A Delsarte–Yudin test of the axes through the 2-element subsets of 17 objects as a ground state of −r on ℝP¹⁵

N = 136 undirected axes in ℝ¹⁶ act as classical particles. Two at an angle θ have the distance r = sin θ. The energy E sums −r over all 9180 pairs, and E₀ is its minimum. The candidate is the axes through the vectors in ℝ¹⁷ with 2 entries 15 and 15 entries −2, normalized, in the hyperplane of zero sum.

Bounds are rounded outwards (lower ones down, upper ones up). Unlike other decimals, differences from a bound (also as percentages) use its printed value.

Each has squared length 510. Moving j of the positive entries, in C(2, j) C(15, j) ways, lowers the dot product by 289j, so the inner product of the unit vectors is 1 − (17/30)j. For axes these inner products are squared.

With t = cos²θ, a pair has f(t) = −(1 − t)^(1/2). The zonal polynomials of ℝP¹⁵ are P₁ = (16t − 1)/15, P₂ = (120t² − 36t + 1)/85, P₃ = (704t³ − 440t² + 60t − 1)/323, … Decimals are calculated from unrounded values, and then rounded.
t | partners n | f | P₁ | P₂ | P₃
4/225 | 105 | −0.9910712 | −161/3375 | 79/16875 | −0.00021189
169/900 | 30 | −0.9012337 | 451/3375 | −607/33750 | −0.0018163
So E/N = ½ Σ n f = −65.5497. The candidate's structure factors S_k = 1 + Σ n P_k are S₁ = 0, S₂ = 119/125, S₃ = 296021/320625, so it's a 1-design. Any configuration's S_k are sums of squares, and for h = Σ c_k P_k,
2E/N = 136c₀ − h(1) + Σ n (f − h) + Σ_(k≥1) c_k S_k.
A bound needs h ≤ f and c₁, c₂, … ≥ 0.

Interpolating f at its own 4/225, 4/225, 169/900, 169/900 gives Newton coefficients −0.9910712, 0.5045046, 0.1408909, 0.08261412, and h = −0.9672555 + 0.5111757 P₁ + 0.1233026 P₂ + 0.03790392 P₃. It proves E₀/N ≥ −65.6260, and misses the candidate by (c₂S₂ + c₃S₃)/2 ≈ 0.076.

With S₁ = 0 the 135 partners have the mean t = 1/18, so Jensen's inequality suggests a tangent there. At t = 1/18, f = −0.9718253 and f′ = 0.5144958, so the tangent is h = −0.9682524 + 0.4823398 P₁. The slack f − h = (t − 1/18)² f⁽²⁾(ξ)/2 is nonnegative, like every derivative of f. Hence E₀/N ≥ (136c₀ − h(1))/2 ≈ (136 × (−0.9682524) − (−0.485913))/2, and
−65.5983 ≤ E₀/N ≤ −65.5497.

These bounds differ by 0.0486, which is 19% of the 0.261 saved over random positions. Of the slack, 20.6% comes from t = 4/225 and 79.4% from t = 169/900. The candidate is not a ground state: numerical descent reaches a verified E/N ≤ −65.5883, which is below the candidate's E/N by 0.0386, or 79% of the gap. So −65.5983 ≤ E₀/N ≤ −65.5883.